Exactly solvable pieces for the spin-1/2 Heisenberg model on a six-coordinated trigonal net, J = (1, 1)

Spins 1/2 sit on an infinite six-coordinated trigonal net. Its 3D cell has three sites (A1 to A3), and A2(−1,−1,0) is A2 shifted by (−1,−1,0) cells. Each cell's nine bonds form two symmetry classes:
class 1, J₁ = 1: A1–A2, A1–A2(−1,−1,0), A1–A3, A1–A3(−1,0,0), A2–A3, A2–A3(0,1,0) (making sheets)
class 2, J₂ = 1: A1–A2(−1,0,1), A1–A3(0,1,−1), A2–A3(1,1,1) (making chains)
H = Σ J Sᵢ·Sⱼ counts each bond once, with ħ = 1. Bound the ground-state energy per site, e.

Decimal bounds are rounded outwards (lower ones down, upper ones up). Gaps and percentages come from the printed numbers.

Let cₖ be the mean of ⟨S·S⟩ over class k. The classes have 2 and 1 bonds per site, so e = 2c₁ + c₂. An operator inequality on a small piece, averaged over its symmetry copies, constrains c₁ and c₂ in any state. Minimizing e under such constraints gives a lower bound. A piece's sites are numbered as listed, and a sum of spins shares its letter with its quantum number.

Single bonds allow −3/4 ≤ c₁, c₂ ≤ 1/4, so e ≥ −9/4, with the optimum c = (−3/4, −3/4).

Stars.
(a) On the six-arm star {A1, A2, A3, A3(−1,0,0), A2(−1,−1,0), A2(−1,0,1), A3(0,1,−1)}, K = S₂+…+S₇ and T = S₁+K give S₁·K = (1/2)T(T+1) − (1/2)K(K+1) − 3/8, with minimum −2 at (K, T) = (3, 5/2) (next −3/2 at (2, 3/2), then −1 at (1, 1/2)). Its bonds 1–2, 1–3, 1–4, 1–5 (class 1) and 1–6, 1–7 (class 2) give 4c₁ + 2c₂ ≥ −2, which the last optimum's −9/2 violates.
By (a), e = (1/2)(4c₁ + 2c₂) ≥ −1, now at c = (−1/4, −1/2).

Simplices.
(b) On the triangle {A1, A2, A3}, T = S₁+S₂+S₃ gives S₁·S₂ + S₁·S₃ + S₂·S₃ = (1/2)T(T+1) − 9/8, with minimum −3/4 at T = 1/2 (next 3/4 at 3/2). Its three bonds of class 1 give 3c₁ ≥ −3/4, which the last optimum's −3/4 just meets.
They gain nothing, as c = (−1/4, −1/2) still satisfies the one inequality kept for these pieces.

Pieces with weighted inner bonds.
(c) On the 5-site piece {A1, A2(−1,0,1), A3(0,1,−1), A2, A3}, K = S₄+S₅, L = S₂+S₃+K and T = S₁+L give 2S₁·L + S₄·S₅ = T(T+1) − L(L+1) + (1/2)K(K+1) − 3/2, with minimum −11/4 at (K, L, T) = (0, 1, 1/2) and (1, 2, 3/2) (next −7/4 at (1, 1, 1/2)). Its bonds 1–4, 1–5, 4–5 (class 1) and 1–2, 1–3 (class 2), counted with their weights, give 5c₁ + 4c₂ ≥ −11/4, which the last optimum's −13/4 violates.
(d) On the 7-site piece {A1, A2(−1,0,1), A3(0,1,−1), A2, A3, A3(−1,0,0), A2(−1,−1,0)}, K = S₄+S₅, L = S₆+S₇, M = S₂+S₃+K+L and T = S₁+M give 2S₁·M + S₆·S₇ + S₄·S₅ = T(T+1) − M(M+1) + (1/2)L(L+1) + (1/2)K(K+1) − 9/4, with minimum −7/2 at (K, L, M, T) = (0, 0, 1, 1/2), (0, 1, 2, 3/2) and (1, 1, 3, 5/2) (next −5/2 at (0, 1, 1, 1/2) and (1, 1, 2, 3/2)), up to swapping like groups of sites. Its bonds 1–4, 1–5, 1–6, 1–7, 4–5, 6–7 (class 1) and 1–2, 1–3 (class 2), counted with their weights, give 10c₁ + 4c₂ ≥ −7/2, which the last optimum's −9/2 violates.
By (c) and (d), e = (1/10)(5c₁ + 4c₂) + (3/20)(10c₁ + 4c₂) ≥ −11/40 − 21/40 = −4/5, now at c = (−3/20, −1/2).

Trial states give upper bounds.
Point the spins in a plane, with A1 at 0°, A2 at 120°, A3 at 240°, and turn them by 0°, 0° and 60° per cell along the three axes. Then c₁ = (1/4)cos 120° and c₂ = (1/4)cos 180°, so e ≤ −1/2 = −0.5.
Put A3 down and A1 and A2 up, reversing with each step along the second or third axis. Then 4 of 6 and 3 of 3 bonds are antiparallel, so c = (−1/12, −1/4) and e ≤ −5/12 < −0.4166.
On each antiparallel bond, with i up and j down, now apply exp(−2iθ SˣᵢSʸⱼ), and write s = sin θ, u = cos θ. These gates commute, and a partner of spin S shortens a site's mean spin by u^(2S). Summing 2S over a site's partners gives m = 5 (A1, A3) and 4 (A2). With g = uᵐ⁻¹, a gated bond's ⟨S·S⟩ is multiplied by gᵢgⱼ + s(gᵢ + gⱼ), and any other's by u^(2S) for each partner that its ends don't share:
  c₁ = −(1/12)u⁸ − (1/12)su³ − (1/4)su⁴
  c₂ = −(1/6)u⁷ − (1/12)u⁸ − (1/6)su³ − (1/3)su⁴
At s = 0.28, c ≈ (−0.1402, −0.3059) and e ≤ −0.5863.

Each row keeps the pieces above it, except in the last column. Gaps run from the exact fractions above to the −0.5863 of the gated state, relative to its magnitude.
pieces added | inequalities kept for these pieces (the strongest for each left side) | e ≥ | gap | e ≥ from these and single bonds
single bonds | 4 | −2.2500 | 284% | −2.2500
stars | 6 | −1.0000 | 71% | −1.0000
simplices | 1 | −1.0000 | 71% | −1.2500
pieces with weighted inner bonds | 8 | −0.8000 | 36% | −0.8000
The last column also rests on:
  for simplices, e = c₂ + (2/3)(3c₁) ≥ −3/4 − 1/2 = −5/4
Of the inequalities kept in all rows together, eleven aren't printed above, as no bound in the table needs them.

So −0.8000 ≤ e ≤ −0.5863. The gated state leaves slack 0.8254 in (c) and 0.8744 in (d). Multiplied by 1/10 and 3/20, that is 39% and 61% of the gap of 0.2137. With e ≤ −0.5863, the inequalities above force −0.250 ≤ c₁ ≤ 0.082; c₂ ≤ −0.086.

Varying J₂ alone also uses:
  2c₂ ≥ −1, from equal weights on the two-arm star {A1, A2(−1,0,1), A3(0,1,−1)}
The bound is then a broken line:
J₂ | optimal c | e ≥
0 to 4/5 | (−1/4, −1/4) | −1/2 − (1/4)J₂
4/5 to 2 | (−3/20, −1/2) | −3/10 − (1/2)J₂